Smearing bounds for a quantum plasma of two species

Point charges Z fill space on a rigid background of charge density −3/(4πr_s³), with Coulomb forces, in Hartree units. We bound the ground-state energy per particle, ε, at r_s = 0.04, 0.3, 4 and 20.

Species | Fixed share | Z | Mass | Statistics
A | 0.2 | 1 | 1 | Fermi, four flavours
B | 0.8 | 3 | 5 | Fermi, two flavours

Bounds are rounded outwards (lower ones down, upper ones up) unless marked "about", and each species' trial energy is rounded up. Gaps come from the printed numbers.

Following Lieb and Narnhofer, smear each charge over a radius R, with a share Q(y) of it within yR. By Newton's theorem that lowers the repulsion, and with the self-energies Z²α/R added the electrostatic energy is positive. Here α = (1 + ∫₀¹Q²/y² dy)/2. The background costs ZβR²/(2r_s³) more, with β = ∫₀¹y² dQ. The best R = r_s∛(Zα/β) bounds the potential energy by −cZ^(5/3)/r_s, where c = (3/2)∛(α²β).

(a) The density ∝ (1 + 3y²)/y² has Q = (1/2)y + (1/2)y³, so Q²/y² = 1/4 + (1/2)y² + (1/4)y⁴. Then 2α = 1 + 1/4 + 1/6 + 1/20 = 22/15, and β = 1/6 + 3/10 = 7/15. So ∛(α/β) = 1.163 and c ≤ 0.9462.

(b) The density ∝ y³(1 + y) has Q = (7/13)y⁶ + (6/13)y⁷, so Q²/y² = (49/169)y¹⁰ + (84/169)y¹¹ + (36/169)y¹². Then 2α = 1 + 49/1859 + 7/169 + 36/2197 = 26201/24167, and β = 21/52 + 14/39 = 119/156. So ∛(α/β) = 0.8924 and c ≤ 0.9112.

(c) The density ∝ (1 + 5y²)(1 − y³) has Q = (8/13)y³ + (24/13)y⁵ − (4/13)y⁶ − (15/13)y⁸, so Q²/y² = (64/169)y⁴ + (384/169)y⁶ − (64/169)y⁷ + (576/169)y⁸ − (432/169)y⁹ + (16/169)y¹⁰ − (720/169)y¹¹ + (120/169)y¹² + (225/169)y¹⁴. Then 2α = 1 + 64/845 + 384/1183 − 8/169 + 64/169 − 216/845 + 16/1859 − 60/169 + 120/2197 + 15/169 = 1076788/845845, and β = 24/65 + 120/91 − 3/13 − 12/13 = 243/455. So ∛(α/β) = 1.060 and c ≤ 0.9006.

The uniform ball has α = β = 3/5 and c = 9/10, the best of these. Here ⟨Z^(5/3)⟩ = 0.2 + 0.8 × 6.24025 = 5.19220, which one radius for all would raise to ∛(⟨Z²⟩²⟨Z⟩) = ∛(7.4² × 2.6) = 5.22170. Ideal Fermi seas bound the kinetic energy by (0.2 × 0.125900 + 0.8 × 0.100720)/r_s² = 0.105756/r_s². From above, fermions take the best of a Fermi sea, a polarized one and a polarized determinant of Gaussians on a bcc lattice. The species are either mixed but independent, or apart in neutral domains, and the table has each one's energy per particle.

r_s | 0.04 | 0.3 | 4 | 20
ε ≥, uniform balls of one radius | −51.4 | −14.50 | −1.169 | −0.2348
ε ≥, (a) | −56.8 | −15.21 | −1.222 | −0.2454
ε ≥, (b) | −52.2 | −14.60 | −1.177 | −0.2363
ε ≥, (c) | −50.9 | −14.42 | −1.163 | −0.2336
ε ≥, uniform balls with R ∝ ∛Z | −50.8 | −14.41 | −1.162 | −0.2334
A mixed | 74.9 (sea) | 0.89 (sea) | −0.043 (crystal) | −0.0143 (crystal)
B mixed | −6.6 (sea) | −11.36 (crystal) | −1.221 (crystal) | −0.2596 (crystal)
ε ≤, mixed | 9.7 | −8.91 | −0.985 | −0.2105
A apart | 426.0 (sea) | 6.53 (sea) | −0.047 (sea) | −0.0280 (crystal)
B apart | −5.0 (sea) | −11.57 (crystal) | −1.252 (crystal) | −0.2665 (crystal)
ε ≤, apart | 81.2 | −7.95 | −1.011 | −0.2188
best gap/(0.9⟨Z^(5/3)⟩/r_s) | 52% | 35% | 13% | 6.2%

With each species in its own neutral domain, the kinetic bound becomes about 0.224208/r_s², so ε ≥ 23.3 at r_s = 0.04. That exceeds the upper bound, so there they don't separate in that way.